Extending a lower bound as orbitals are added: 8 electrons in 6 orbitals of the molecule CN(O)Cl

The molecule CH₄ClNO (SMILES CN(O)Cl). Bond lengths in Å: C–N 1.45; N–Cl 1.79. We keep 8 electrons in 6 localized RHF/6-31G orbitals, and freeze the other 34. Filled in the mean field: 1 = σ(C–N), 2 = σ(N–Cl), 3 = p(Cl), 4 = p′(Cl). Empty: 5 = σ*(N–Cl), 6 = σ*(C–N).

Let a_p and b_p remove an up and a down electron from orbital p, and E_pq = a_p†a_q + b_p†b_q. Then H = Σ h_pq E_pq + ½ Σ (pq|rs) (E_pq E_rs − δ_qr E_ps) is defined by these rounded integrals, with h_pq = h_qp and (pq|rs) = (qp|rs) = (rs|pq). Any others are set to zero. That can drop small repulsion integrals. With that and the rounding, this H is only a model of the active space. Energies are in millihartree.
h11 = −3534, h22 = −3757, h33 = −3206, h44 = −3200, h55 = −3097, h66 = −2297, h12 = −241, h13 = 41, h14 = 25, h15 = −116, h16 = 353, h23 = 10, h24 = 19, h25 = 28, h26 = −11, h34 = −1, h35 = −5, h36 = 9, h45 = −4, h46 = 11, h56 = 83
(11|11) = 769, (11|22) = 430, (11|33) = 246, (11|44) = 244, (11|55) = 463, (11|66) = 666, (22|22) = 583, (22|33) = 411, (22|44) = 411, (22|55) = 536, (22|66) = 384, (33|33) = 529, (33|44) = 471, (33|55) = 381, (33|66) = 229, (44|44) = 532, (44|55) = 381, (44|66) = 227, (55|55) = 546, (55|66) = 415, (66|66) = 646
(12|12) = 26, (15|15) = 30, (16|16) = 165, (23|23) = 22, (24|24) = 22, (25|25) = 159, (26|26) = 15, (34|34) = 29, (35|35) = 17, (45|45) = 17, (56|56) = 22
(11|12) = 7, (11|13) = 6, (11|14) = 4, (11|15) = −3, (11|16) = −80, (11|23) = −10, (11|24) = −6, (11|25) = 150, (11|26) = −25, (11|36) = 7, (11|45) = 4, (11|46) = 5, (11|56) = 11, (22|12) = 40, (22|13) = −6, (22|14) = −4, (22|15) = 30, (22|16) = −92, (22|25) = 40, (22|26) = 5, (22|56) = −6, (33|12) = 15, (33|13) = −4, (33|15) = 17, (33|16) = −25, (33|25) = −94, (33|26) = 10, (33|36) = −8, (33|46) = −5, (33|56) = −12, (44|12) = 15, (44|13) = −3, (44|15) = 17, (44|16) = −25, (44|25) = −95, (44|26) = 10, (44|36) = −6, (44|46) = −6, (44|56) = −12, (55|12) = 27, (55|13) = −3, (55|15) = 19, (55|16) = −117, (55|25) = 80, (55|26) = 8, (55|56) = 6, (66|12) = −3, (66|13) = 6, (66|14) = 4, (66|15) = −6, (66|16) = −17, (66|23) = −7, (66|24) = −4, (66|25) = 129, (66|26) = −23, (66|36) = 8, (66|45) = 3, (66|46) = 6, (66|56) = 14
(12|15) = 26, (12|16) = −18, (12|23) = −3, (12|24) = −4, (12|25) = 10, (12|26) = −11, (12|56) = −18, (15|16) = −4, (15|26) = −14, (15|56) = −22, (16|25) = −63, (16|26) = −14, (16|36) = 3, (16|46) = 3, (16|56) = −9, (23|26) = 4, (23|35) = −18, (24|45) = −18, (25|26) = −5, (25|36) = 5, (25|46) = 3, (25|56) = 14, (26|56) = 14

We have numbered the empty orbitals roughly in order of falling occupation, from a preliminary diagonalization of the whole active space. We begin with orbitals 1 to 5, dropping every term of H that has another, and then bring back orbital 6. H, E₀, the operators and the sums over orbitals always refer to the orbitals kept so far.

E₀ is the lowest energy of this finite-basis H for 8 electrons with total spin 0. ⟨H⟩ is linear in the moments γ_pq = ⟨E_pq⟩ and Γ(pq|rs) = ⟨E_pq E_rs⟩ − δ_qr γ_ps, the spin-free one- and two-electron reduced density matrices (RDMs). As H is real, we can take the state to be real, with γ_pq = γ_qp and Γ(pq|rs) = Γ(rs|pq) = Γ(qp|sr). Minimizing ⟨H⟩ over all values of the moments that meet a chosen set of necessary conditions is a semidefinite program, and gives a lower bound (the variational 2-RDM method, or bootstrap).

Our operators are the excitations E_pq, the triplet excitations M_pq = √6 b_p†a_q, the singlet pairs S_pq = b_q a_p + b_p a_q, the triplet pairs T_pq = √6 a_q a_p, the hole pairs S† and T†, and c_p = √2 a_p and c†. The square roots only clear fractions. Averaging a state over all directions of its spin leaves γ and Γ unchanged, so we always do so, for trial states too. Then γ and Γ determine the averages of our operators' products. Normal ordering gives
⟨E_pq†E_rs⟩ = δ_pr γ_qs + Γ(qp|rs)
⟨M_pq†M_rs⟩ = 3δ_pr γ_qs − Γ(qp|rs) − 2Γ(qs|rp)
⟨T_pq†T_rs⟩ = Γ(pr|qs) − Γ(ps|qr)
For holes, add 2δ_pq w_rs + 2δ_rs w_pq − δ_ps w_rq − δ_rq w_ps to each Γ(pq|rs), where w = δ − γ.

The N-representability conditions that we impose are:
- Sum rules, two for the number of electrons and one for the total spin: Σ γ_pp = 8, Σ_r Γ(pq|rr) = 7γ_pq and Σ_r Γ(pr|rq) = −2γ_pq.
- Box bounds: 0 ≤ γ_pp ≤ 2, 0 ≤ Γ(pp|qq) ≤ 4, and any other γ is within ±1 and Γ within ±2.
- ⟨A†A⟩ ≥ 0 for each single operator A above.
- The square O†O has ⟨O†O⟩ ≥ 0 for every real combination O of the operators in a chosen basis, so that their moment matrix ⟨A†B⟩ is positive semidefinite. It has a block for each type of operator, and the constant 1 counts as type E. Complete blocks give the P (S, T), Q (S†, T†) and G (E, M) conditions. With only two holes, as at the start, Q alone would already be exact.

This H is small enough to diagonalize, so we do that first. To make a trial state, we take the main kets of the exact lowest state, and optimize and round their amplitudes. This trial state, which we don't normalize, gives an upper bound. In its kets, pq creates the singlet pair a_p†b_q† + a_q†b_p†, and pp creates a_p†b_p†.
ψ = 500|11 22 33 44⟩ − 67|11 33 44 55⟩ − 8|22 33 44 55⟩ − 7|11 22 33 55⟩ + 7|11 22 35 44⟩ − 7|11 22 44 55⟩ − 7|12 33 44 55⟩ − 6|11 22 33 45⟩ + 4|11 25 33 44⟩
Its energy is U ≈ −16349.448, and its correlation energy, counted from its first ket, is 22. The orbitals hold 2.00, 1.96, 2.00, 2.00 and 0.04 electrons. By the gap we mean U minus the lower bound, and by a gain or loss a rise or fall of the lower bound. We also solve with complete blocks beforehand, and use that bound and E₀ to judge our progress and decide when to stop.

We start with these operators in the basis:
Complete blocks: S†, T†
The bound is then −16349.463.

At each step we look for single operators or small groups that would rule out the current minimizer, and shortlist them, mainly by cheap estimates that use ψ. We try each candidate by solving again, and keep the one that raises the bound most per operator. Those that we show or work through are picked afterwards: the winner, and a sample that favours large gains and violations. Choices are made before rounding, and ties or very near ties are broken arbitrarily. Gains, losses and computed bounds follow from the rounded gaps, so a very small gain or loss shows as zero. Moments, matrix entries, weights and other diagnostics are each rounded from unrounded values, so they can disagree in the last digits, or show as zero when small. Numbers are computed in floating point unless they are called proved. Proved bounds are rounded outwards, and the windows between them come from the printed numbers, as do percentages. By the minimizer we mean the optimal moments, taken near their analytic centre if they aren't unique.

We add nothing here, and accept this gap against the 0.015 that complete blocks would leave. We try removing each operator in turn, and drop T12† and T15†, which add little. The gap is then 0.015.

The sum-of-squares certificate for the conditions that we chose, rounded to rational numbers and verified in exact arithmetic, proves E₀ ≥ −16349.464.

With the trial state, we have proved −16349.464 ≤ E₀ ≤ −16349.448, a window of 0.016, or 0.073% of ψ's correlation energy. Our earlier diagonalization gave E₀ ≈ −16349.463, so the lower bound is off by 0.001 and the upper by 0.015.

Now bring back orbital 6, σ*(C–N). That can lower E₀, so the last lower bound need not hold.

As before, we first diagonalize H, solve with complete blocks, and make a trial state:
ψ = 500|11 22 33 44⟩ − 65|11 33 44 55⟩ − 40|22 33 44 66⟩ + 9|16 25 33 44⟩ − 7|11 22 33 55⟩ + 7|11 22 35 44⟩ − 7|11 22 44 55⟩ − 7|22 33 44 55⟩ − 6|12 33 44 56⟩ − 6|12 33 44 66⟩ + 6|33 44 55 66⟩ − 5|11 22 33 45⟩ + 5|11 25 33 44⟩ − 5|12 33 44 55⟩ − 4|11 33 44 66⟩ − 3|11 22 33 46⟩ + 3|11 33 44 56⟩ + 3|16 22 33 44⟩ + 2|13 22 44 66⟩ − |11 25 36 44⟩ − |16 33 44 55⟩
Its energy is U ≈ −16368.266, and its correlation energy, counted from its first ket, is 41. The orbitals hold 1.98, 1.96, 2.00, 2.00, 0.04 and 0.02 electrons.

With the basis that we have, the bound is −20600.

The dual solution is a certificate: it writes ⟨H⟩ as the bound plus nonnegative terms, such as weighted squares. A term's slack is its value in ψ, so the slacks add up to the gap and show where the bound, or ψ, falls short. In a tight certificate, an operator's square can therefore have a large weight only if the operator nearly annihilates ψ. A certificate's split into squares isn't unique, so squares that we quote in different places can come from different splits.

No operator in the basis acts on the new orbital yet. So for as long as box bounds account for over 30% of the gap, we try whole classes of operators that do, and keep the class that gains most per operator if it closes at least a fifth of the gap. The gap is 4232.
Slack in each block or other part of the certificate, leaving out any that rounds to zero: box bounds 4201, single operators 8, S† 23.
The off-diagonal moments that lower the minimizer's energy most, relative to ψ, are γ12 = 1 (0.00 in ψ; coefficient −482 in ⟨H⟩, counting every term with this moment), Γ(16|55) = 2 (0.00 in ψ; coefficient −234 in ⟨H⟩), Γ(25|44) = 2 (0.03 in ψ; coefficient −190 in ⟨H⟩) and Γ(25|33) = 2.00 (0.03 in ψ; coefficient −188 in ⟨H⟩).
add | gain
E16, E26, E36, E46, E56 | 232
E16, E26, E36, E46, E56, E61, E62, E63, E64, E65, E66 | 1339
E61, E62, E63, E64, E65 | 23
M16, M26, M36, M46, M56 | 208
M16, M26, M36, M46, M56, M61, M62, M63, M64, M65, M66 | 1336
M61, M62, M63, M64, M65 | 121
S16, S26, S36, S46, S56, S66 | 748
S16†, S26†, S36†, S46†, S56†, S66† | 2595
T16, T26, T36, T46, T56 | 76
T16†, T26†, T36†, T46†, T56† | 232
We keep S16†, S26†, S36†, S46†, S56† and S66†.

The gap is 1637.
Off the diagonal, the energy is lowered most by Γ(11|25) = −1.79 (0.03 in ψ; coefficient 300 in ⟨H⟩), Γ(16|55) = 2 (0.00 in ψ; coefficient −234 in ⟨H⟩) and Γ(16|22) = 1.99 (0.02 in ψ; coefficient −184 in ⟨H⟩).
add | gain
E16, E26, E36, E46, E56 | 215
E16, E26, E36, E46, E56, E61, E62, E63, E64, E65, E66 | 261
E61, E62, E63, E64, E65 | 133
M16, M26, M36, M46, M56 | 210
M16, M26, M36, M46, M56, M61, M62, M63, M64, M65, M66 | 263
M61, M62, M63, M64, M65 | 50
S16, S26, S36, S46, S56, S66 | 28
T16, T26, T36, T46, T56 | 214
T16†, T26†, T36†, T46†, T56† | 1043
We keep T16†, T26†, T36†, T46† and T56†.

The gap is 594.
Slack by part: box bounds 438, single operators 4, S† 133, T† 19.
Terms with most slack, taking at most one from each block: 98(2 − Γ(16|25)) has 187; 65(2 − Γ(16|52)) has 131.
Off the diagonal, the energy is lowered most by Γ(16|55) = 2 (0.00 in ψ; coefficient −234 in ⟨H⟩), Γ(16|52) = 2 (−0.02 in ψ; coefficient −126 in ⟨H⟩) and Γ(16|25) = 2 (0.09 in ψ; coefficient −126 in ⟨H⟩).
add | gain
E16, E26, E36, E46, E56 | 31
E16, E26, E36, E46, E56, E61, E62, E63, E64, E65, E66 | 124
E61, E62, E63, E64, E65 | 10
M16, M26, M36, M46, M56 | 26
M16, M26, M36, M46, M56, M61, M62, M63, M64, M65, M66 | 132
M61, M62, M63, M64, M65 | 0
S16, S26, S36, S46, S56, S66 | 43
T16, T26, T36, T46, T56 | 31
We keep M16, M26, M36, M46, M56, M61, M62, M63, M64, M65 and M66.

We try the classes once more, but the one that gains most per operator would close less than a fifth of the gap, so we leave it out.

In tables, O combines the new operators, and perhaps some already in the basis, so that its square has a negative average at the minimizer.

Step 1. The gap is 462. We try 31 candidates, and show 10.
add | O | ⟨O†O⟩ | in ψ | gain
E21, E56 | E21 + E56 | −3.9 | 0.09 | 173
M12 | M12 + M65 | −3.8 | 0.19 | 203
M15 | M15 + M65 | −3.9 | 0.11 | 145
M21 | M21 − M26 | −3.8 | 0.10 | 224
M25 | M16 − M25 | −3.7 | 0.17 | 186
M51 | M26 + 0.3 M51 | −0.74 | 0.43 | 135
T15, T26 | T15 + T26 | −7.7 | 0.23 | 173
T15, T26, T56 | T15 + 0.7 T26 + 0.7 T56 | −10 | 0.2 | 235
T12† | T12† − T26† | −7.7 | 0.10 | 200
T15† | T15† + T26† | −7.7 | 0.22 | 220
We keep M21, which moves an electron from σ(C–N) to σ(N–Cl) and flips its spin. Since M21 puts an electron into the nearly full σ(N–Cl), it nearly annihilates ψ, and its square averages to only 0.10 there. The new certificate has M21 in the square of M56 + 0.7 M21 − 0.31 M26 − 0.23 M66 + …, with weight 64.

Step 2. The gap is 237.6. We try 29 candidates, and show 9.
Terms with most slack: 98(2 − Γ(16|25)) has 187.
(a) The minimizer has Γ(25|56) = 0.20 (0.00 in ψ; coefficient 28 in ⟨H⟩) and Γ(55|55) = 0.11 (0.03 in ψ). For A = M55, B = M26 and C = M65,
⟨A†A⟩ = 3γ55 − 3Γ(55|55) = 0
⟨A†B⟩ = −2Γ(25|56) − Γ(26|55) = −0.09, ⟨B†B⟩ = 3γ66 − 2Γ(22|66) − Γ(26|62) = 0.04
⟨A†C⟩ = −3Γ(55|56) = 0.14, ⟨B†C⟩ = −3Γ(26|56) = 0.06, ⟨C†C⟩ = 3γ55 − 2Γ(55|66) − Γ(56|65) = 0.24
So O = A + 0.7B − 0.5C has ⟨O†O⟩ = −0.23, against 0.038 in ψ.
Adding M55 gains 3.8.
(b) The minimizer has Γ(16|25) = 2 (0.09 in ψ; coefficient −126 in ⟨H⟩), Γ(15|26) = −1.91 (−0.01 in ψ; coefficient −28 in ⟨H⟩), Γ(11|22) = 3.70, Γ(12|21) = −1.84, Γ(55|66) = 0.05 and Γ(56|65) = 0.00. For O = T56 + 0.5 T12,
⟨O†O⟩ = [Γ(55|66) − Γ(56|65)] + 0.25[Γ(11|22) − Γ(12|21)] + [Γ(15|26) − Γ(16|25)] = 0.05 + 1.39 − 3.91 = −2.47, against 1.4 in ψ.
Adding T12 and T56 would constrain Γ(16|25), whose box-bound term has slack 187. They gain 137.9.
(c) The minimizer has Γ(16|25) = 2 (0.09 in ψ; coefficient −126 in ⟨H⟩) and Γ(15|26) = −1.91 (−0.01 in ψ; coefficient −28 in ⟨H⟩). For A = T12† and B = T56†,
⟨A†A⟩ = 6 − 3γ11 − 3γ22 + Γ(11|22) − Γ(12|21) = 0
⟨A†B⟩ = Γ(15|26) − Γ(16|25) = −3.91, ⟨B†B⟩ = 6 − 3γ55 − 3γ66 + Γ(55|66) − Γ(56|65) = 5.49
So O = A + 0.5B has ⟨O†O⟩ = −2.5, against 1.4 in ψ.
Adding T12† would constrain Γ(16|25), whose box-bound term has slack 187. It gains 148.0.
Gains from other candidates: E16 and E52 → 162.7; M22 → 5.4; M25 → 36.6; M32 → 0.6; M41 → 0.6; M51 → 95.0.
We keep T12†, which puts a triplet pair into σ(C–N) and σ(N–Cl). Since T12† puts an electron into the nearly full σ(C–N), it nearly annihilates ψ, and its square averages to only 0.0028 there. The new certificate has T12† in the square of T12† + 0.2 T56† + …, with weight 125, and its cross terms with T12† supply −49 of the coefficient −126 of Γ(16|25) in ⟨H⟩.

If a square averages to −v at the minimizer, forcing it up to zero should raise the bound by about kv²/2, where k is its stiffness. A new operator often gains more than that, since it allows other squares too. One extra solve gives the stiffness of every square: 1/k = gᵀ(∇²Φ)⁻¹g, where g is the gradient of that average with respect to the independent moments, and Φ = −μ Σ log det is the interior-point solver's barrier, summed over the blocks and scalar inequalities, at the central path's point with μ = gap/200. These estimates can be a poor guide, so we leave them out at steps where box bounds account for much of the gap.

Step 3. The gap is 89.6. We try 30 candidates, and show 11.
Terms with most slack: the square of S26† − 0.89 S12† + 0.45 S56† + 0.3 S22† + … with weight 67 has 29; the square of T12† + 0.21 T56† + 0.11 T23† − 0.09 T16† + … with weight 117 has 25; the square of M56 + 0.59 M21 − 0.29 M66 + 0.17 M16 + … with weight 81 has 9.
(a) The minimizer has Γ(12|51) = 0.50 (−0.02 in ψ; coefficient 52 in ⟨H⟩) and Γ(11|25) = −0.33 (0.03 in ψ; coefficient 300 in ⟨H⟩). For A = T15† and B = T12†,
⟨A†A⟩ = 6 − 3γ11 − 3γ55 + Γ(11|55) − Γ(15|51) = 0
⟨A†B⟩ = −3γ25 + Γ(11|25) − Γ(12|51) = −1.24, ⟨B†B⟩ = 6 − 3γ11 − 3γ22 + Γ(11|22) − Γ(12|21) = 0.21
So O = A + 0.9B has ⟨O†O⟩ = −2.1, against 0.05 in ψ.
Adding T15† would give the enlarged matrix the lowest eigenvalue −1.3, whose eigenvector's square has stiffness 41, which suggests a gain of 35. It gains 30.7.
(b) The minimizer has Γ(26|65) = −0.81 (0.00 in ψ; coefficient 28 in ⟨H⟩). For A = M66, B = M65 and C = M52,
⟨A†A⟩ = 3γ66 − 3Γ(66|66) = 0.18
⟨A†B⟩ = 3γ56 − 3Γ(56|66) = −0.18, ⟨B†B⟩ = 3γ55 − 2Γ(55|66) − Γ(56|65) = 0.21
⟨A†C⟩ = −Γ(25|66) − 2Γ(26|65) = 1.20, ⟨B†C⟩ = −3Γ(25|65) = 0.42, ⟨C†C⟩ = 3γ22 − 2Γ(22|55) − Γ(25|52) = 5.57
So O = A + 0.7B − 0.3C has ⟨O†O⟩ = −0.36, against 0.59 in ψ.
Adding M52 would give eigenvalue −0.26 and stiffness 280, so we expect 9.5. It gains 10.3.
Gains from other candidates: E26 and E56 → 21.9; M11 → 1.1; M12 and M15 → 27.1; M22 → 25.1; M25 → 26.8; M32 → 0.5; M55 → 20.9; T15, T26 and T56 → 21.9; T26 and T56 → 21.4.
We keep T15†, which puts a triplet pair into σ(C–N) and σ*(N–Cl). The new certificate has T15† in the square of T15† + 0.63 T25† + 0.15 T12† − 0.15 T35† + …, with weight 93, and its cross terms with T15† supply −352 of the coefficient −482 of γ12 in ⟨H⟩.

Step 4. The gap is 58.9. We try 30 candidates, and show 10.
Terms with most slack: the square of T12† + 0.16 T56† + 0.1 T15† + 0.09 T23† + … with weight 151 has 19; the square of S16† + 0.96 S12† − 0.75 S22† − 0.67 S26† + … with weight 63 has 9; the square of M56 + 0.9 M16 − 0.61 M66 + 0.47 M21 + … with weight 52 has 7.
(a) The minimizer has Γ(16|25) = 0.63 (0.09 in ψ; coefficient −126 in ⟨H⟩), γ22 = 1.93, γ55 = 0.07, γ66 = 0.06, Γ(16|52) = 0.01, Γ(16|61) = 0.00, Γ(25|25) = −0.36 and Γ(25|52) = 0.00. For O = E16 − 0.6 E25 − 0.4 E52,
⟨O†O⟩ = [γ66 + Γ(16|61)] + 0.36[γ55 + Γ(25|52)] + 0.16[γ22 + Γ(25|52)] − 1.2Γ(16|52) − 0.8Γ(16|25) + 0.48Γ(25|25) = 0.06 + 0.03 + 0.31 − 0.01 − 0.50 − 0.17 = −0.28, against 0.17 in ψ.
Adding E16, E25 and E52 would give eigenvalue −0.20 and stiffness 1100, so we expect 22. They gain 26.6.
(b) The minimizer has Γ(16|25) = 0.63 (0.09 in ψ; coefficient −126 in ⟨H⟩). For A = E16, B = E25, C = E52 and D = E61,
⟨A†A⟩ = γ66 + Γ(16|61) = 0.06
⟨A†B⟩ = Γ(16|52) = 0.01, ⟨B†B⟩ = γ55 + Γ(25|52) = 0.07
⟨A†C⟩ = Γ(16|25) = 0.63, ⟨B†C⟩ = Γ(25|25) = −0.36, ⟨C†C⟩ = γ22 + Γ(25|52) = 1.92
⟨A†D⟩ = Γ(16|16) = −0.32, ⟨B†D⟩ = Γ(16|25) = 0.63, ⟨C†D⟩ = Γ(16|52) = 0.01, ⟨D†D⟩ = γ11 + Γ(16|61) = 1.94
So O = A − B − 0.4C + 0.4D has ⟨O†O⟩ = −0.83, against 0.25 in ψ.
Adding E16, E25, E52 and E61 would give eigenvalue −0.36 and stiffness 480, so we expect 31. They gain 39.4.
Gains from other candidates: M12 → 1.5; M15 → 1.1; M22 → 2.5; M25 → 3.0; M45 → 0.0; M51 → 1.4; M55 → 2.9; S22, S26 and S55 → 2.3.
We keep E16, E25, E52 and E61. To see why E16 and E61 go together, note that E16|22 33 44 66⟩ = E61|11 22 33 44⟩. These kets have amplitudes −40 and 500 in ψ, so they cancel in E16 + 0.08 E61. Its square averages to 0.0050 in ψ, against 0.018 for E16 alone. The new certificate has E61 in the square of E16 − 0.88 E25 − 0.21 E52 + 0.17 E61, with weight 147, and its cross terms with E61 supply −43 of the coefficient −126 of Γ(16|25) in ⟨H⟩.

Step 5. The gap is 19.54. We try 29 candidates, and show 8.
Terms with most slack: the square of S16† − 0.69 S26† − 0.29 S11† + 0.26 S15† + … with weight 93 has 8; the square of M56 + 0.37 M16 − 0.36 M26 − 0.13 M21 + … with weight 63 has 2.6.
Off the diagonal, the energy is lowered most by Γ(25|44) = 0.09 (0.03 in ψ; coefficient −190 in ⟨H⟩), Γ(25|33) = 0.09 (0.03 in ψ; coefficient −188 in ⟨H⟩) and Γ(16|55) = 0.04 (0.00 in ψ; coefficient −234 in ⟨H⟩).
add | lowest eigenvector of the enlarged matrix | eigenvalue −v | eigenvector's square in ψ | k | kv²/2 | gain
E56 | 0.7 E25 + 0.7 E56 + 0.1 E52 − 0.04 E61 + … | −0.18 | 0.010 | 380 | 6.2 | 4.92
E65 | 0.8 E25 + 0.5 E65 + 0.2 E52 − 0.1 E16 + … | −0.046 | 0.024 | 2600 | 2.8 | 4.46
M22 | 0.7 M22 + 0.6 M26 − 0.2 M21 − 0.2 M16 + … | −0.088 | 0.010 | 710 | 2.7 | 3.85
M25 | 0.7 M56 − 0.7 M25 + 0.1 M65 − 0.05 M26 + … | −0.53 | 0.066 | 54 | 7.6 | 5.14
M35 | 0.7 M56 + 0.7 M35 + 0.1 M66 − 0.08 M21 + … | −0.10 | 0.020 | 6.6 | 0.03 | 0.13
M55 | 0.7 M55 − 0.6 M26 + 0.4 M16 − 0.2 M56 + … | −0.13 | 0.008 | 400 | 3.4 | 4.96
S22, S26, S55 | 0.7 S55 + 0.7 S26 + 0.1 S22 | −0.37 | 0.008 | 120 | 8.2 | 4.63
S26, S55 | 0.7 S26 + 0.7 S55 | −0.33 | 0.038 | 130 | 7.1 | 4.09
We keep M25, which moves an electron from σ*(N–Cl) to σ(N–Cl) and flips its spin.

Step 6. The gap is 14.40. We try 30 candidates, and show 10.
Slack by part: single operators 0.1, E 1.0, M 3.8, S† 7.9, T† 1.6.
add | eigenvector | −v | in ψ | k | kv²/2 | gain
E15, E56 | 0.8 E15 − 0.6 E56 − 0.09 E25 − 0.04 E52 + … | −0.057 | 0.0081 | 720 | 1.2 | 1.90
M15 | 0.7 M56 + 0.7 M15 + 0.1 M65 − 0.1 M26 + … | −0.20 | 0.022 | 85 | 1.7 | 2.42
M32 | 0.6 M32 − 0.6 M26 − 0.4 M66 + 0.2 M21 + … | −0.027 | 0.0079 | 130 | 0.05 | 0.12
M35 | 0.7 M35 + 0.7 M56 + 0.07 M66 − 0.06 M26 + … | −0.20 | 0.021 | 3.5 | 0.07 | 0.15
M41 | 0.6 M46 − 0.6 M41 − 0.3 M26 − 0.2 M66 + … | −0.018 | 0.0032 | 460 | 0.07 | 0.18
M44 | 0.5 M66 + 0.5 M44 + 0.4 M56 − 0.3 M16 + … | −0.012 | 0.014 | 880 | 0.06 | 0.13
M51 | 0.8 M26 + 0.4 M66 − 0.3 M56 + 0.05 M51 + … | −0.012 | 0.013 | 1600 | 0.12 | 0.41
M52 | 0.8 M25 − 0.5 M65 − 0.3 M16 − 0.1 M52 + … | −0.060 | 0.031 | 1200 | 2.2 | 0.93
S11, S66 | S66 + 0.1 S11 | −0.026 | 0.0049 | 1700 | 0.57 | 0.80
S16, S22, S55 | 0.7 S55 − 0.7 S16 + 0.09 S22 | −0.13 | 0.005 | 190 | 1.6 | 1.76
We keep M15, which moves an electron from σ*(N–Cl) to σ(C–N) and flips its spin. Note that M15|16 25 33 44⟩ = −M62|11 22 33 44⟩ and M15|12 33 44 56⟩ = M62|11 22 33 44⟩. In ψ, |16 25 33 44⟩, |12 33 44 56⟩ and |11 22 33 44⟩ have amplitudes 9, −6 and 500, so they cancel in M15 + 0.03 M62. Its square averages to 0.0025 in ψ, against 0.0078 for M15 alone. The new certificate has M15 in the square of M16 − 0.83 M26 + 0.72 M15 + 0.62 M56 + …, with weight 16, and its cross terms with M15 supply −42 of the coefficient −44 of Γ(15|65) in ⟨H⟩.

Steps 7 to 9, showing only what we keep:
step | gap | add | O | ⟨O†O⟩ | in ψ | gain
7 | 11.98 | M52 | M25 − 0.5 M65 − 0.14 M52 | −0.034 | 0.030 | 1.40
8 | 10.58 | M51 | M15 − 0.9 M26 + 0.5 M65 − 0.1 M51 + 0.06 M62 | −0.040 | 0.051 | 1.03
9 | 9.55 | E22, E44, E55 | E16 − 0.4 E22 + 0.4 E44 − 0.4 E55 + 0.1 E61 | −0.021 | 0.0069 | 1.73

With 36 operators added, the gap is 7.82. We stop here to keep the program small. We try removing each operator in turn, and drop M63 and M64, which add little. The gap is then 7.90.

The sum-of-squares certificate for the conditions that we chose, rounded to rational numbers and verified in exact arithmetic, proves E₀ ≥ −16376.17. These are some of its main squares:
weight | operator | slack
359 | E16 − 0.18 E25 − 0.14 E55 − 0.11 E22 + … | 0.5
263 | E25 + 0.14 E52 − 0.12 E55 − 0.12 E22 + … | 0.2
88 | M16 − 0.22 M66 + 0.22 M56 + 0.1 M25 + … | 0.8
52 | M25 − 0.18 M65 − 0.15 M56 − 0.14 M66 + … | 0.4
32 | M26 − 0.79 M15 + 0.23 M66 + 0.17 M46 + … | 0.4
The sum E22 + E55 counts the electrons in σ(N–Cl) and σ*(N–Cl) together, and that number fluctuates much less than its parts: its variance is 0.0037 in ψ, against 0.071 for E55 alone.

With the trial state, we have proved −16376.17 ≤ E₀ ≤ −16368.26, a window of 7.91, or 19% of ψ's correlation energy. Our earlier diagonalization gave E₀ ≈ −16368.47, so the lower bound is off by 7.70 and the upper by 0.21.

Here is a summary, with the gaps that complete blocks would leave, alone and with the T1 and T2 conditions (⟨O†O + OO†⟩ ≥ 0 for every cubic O):
orbitals | operators kept | gap | with P, Q and G | with T1 and T2 too
5 | 23 | 0.015 | 0.015 | 0.015
6 | 57 | 7.90 | 1.445 | 0.203